How strongly is ²⁴Mg⁺–²⁰Ne bound?

Let ρ = r/(3.2 Å) > 0 be the scaled separation in ²⁴Mg⁺–²⁰Ne, and u = 1/ρ. At rotational quantum number J, in cm⁻¹,

H = −B d²/dρ² + BJ(J + 1)u² + V, B = 0.151, V = −157u⁴ − 437u⁶ + 153u⁸ + 626u¹⁰ − 464u¹² + 93u¹⁴.

B belongs to the reduced mass 10.9 daltons. V was fitted to counterpoise-corrected CCSD(T) energies in a diffuse triple-zeta basis from 2.5 to 6.4 Å (rms error 0.9% of the depth), so its coefficients are not the true long-range constants. The rounded numbers define H, whose continuum starts at 0.

Bound the lowest energy E at J = 0, and find the highest J at which H has a negative eigenvalue. All claims are about this model, not about experiment.

Bounds, including the tabulated min U and any figure marked "at least" or "at most", are rounded outwards (lower ones down, upper ones up). The percentages below come from the printed numbers.

V is lowest at u = 1.0056 (r = 3.182 Å), so E ≥ −186.10. The harmonic quantum there is 42.31. For any W(u), H = B(−d/dρ + W)(d/dρ + W) + U at J = 0, with U = V − 0.151(W² + u² dW/du), so E ≥ min U. The wall 93u¹⁴ keeps U bounded below only if W has degree at most 7, with a top coefficient of at most 24.9 in size. With a constant and one power, the bounds and their slack (the distance to the best upper bound below, −165.6913) are:

W | min U | slack/zero-point energy (20.4)
34 − 34u | −181 | 75%
34 − 35u² | −175.7 | 49%
33.6 − 35u³ | −170.5 | 24%
24 − 24u⁴ | −171.8 | 30%
15 − 15u⁵ | −174.9 | 45%
10 − 9.6u⁶ | −178 | 60%
7 − 6u⁷ | −180 | 70%

The best of these has U ≈ −170.473 + 355.152u³ − 141.145u⁴ − 621.975u⁶ + 153.000u⁸ + 626.000u¹⁰ − 464.000u¹² + 93.000u¹⁴, with minima −170.47 at u = 0 and −170.48 at u = 1.01. Each row below adds the power for which the search found the highest bound (the time is for its last solution alone):

added | W | min U | slack | time
u | 31.706 + 8.9u − 41.4u³ | −168.8 | 15% | 200 ms
u⁷ | −7.852 + 89.7058u − 89.0361u³ + 5.90542u⁷ | −165.705 | 0.067% | 400 ms
u⁴ | 25.23337 + 13.68264u + 21.48843u³ − 72.50056u⁴ + 10.82211u⁷ | −165.6942 | 0.014% | 200 ms
u⁶ | 32.58515 − 7.87093u + 80.1609u³ − 133.53566u⁴ + 26.27545u⁶ + 1.1107u⁷ | −165.6937 | 0.012% | 200 ms
u² | 3.48786 + 186.75143u − 506.28997u² + 715.36885u³ − 485.74629u⁴ + 109.47635u⁶ − 24.3225u⁷ | −165.6932 | 0.0093% | 200 ms

From above, ρ^135 exp(−133.2ρ) has ⟨uⁿ⟩ = 266.4ⁿ(270 − n)!/270!. Its kinetic energy is 9.9594 and ⟨V⟩ = −152.1509 − 426.3803 + 152.5864 + 647.9261 − 506.1327 + 108.5788, so E ≤ −165.613. With the same exponential, Ritz's method gives −165.6897 with ρ^134 to ρ^137 and −165.6913 with ρ^132 to ρ^141. The dissociation energy of ²⁴Mg⁺–²⁰Ne thus lies in [165.6913, 165.6932] cm⁻¹, at least 89.0% of the well's depth. The harmonic level, min V plus half the quantum or −164.945, is too high by at least 0.74.

Rotation unbinds the pair once 0.151J(J + 1) + U/u² ≥ 0 everywhere. With W = 0, V/u² ≥ −199.27, which rules out J ≥ 36. With W = 34.8u − 43u³,

U/u² ≈ −188.122 + 314.392u² − 716.199u⁴ + 153.000u⁶ + 626.000u⁸ − 464.000u¹⁰ + 93.000u¹² ≥ −188.418,

and 0.151·35·36 = 190.26 rules out J ≥ 35. At J = 34, 60 powers of ρ give an energy of at most −3.72. So the last bound rotational level of ²⁴Mg⁺–²⁰Ne has J = 34.

Gaps and ratios use the printed bounds unless stated. Intermediate decimals and uncertified values are each rounded from full precision, but the harmonic level uses the printed min V and quantum. The final lower bound is that of the W with 7 adjustable terms.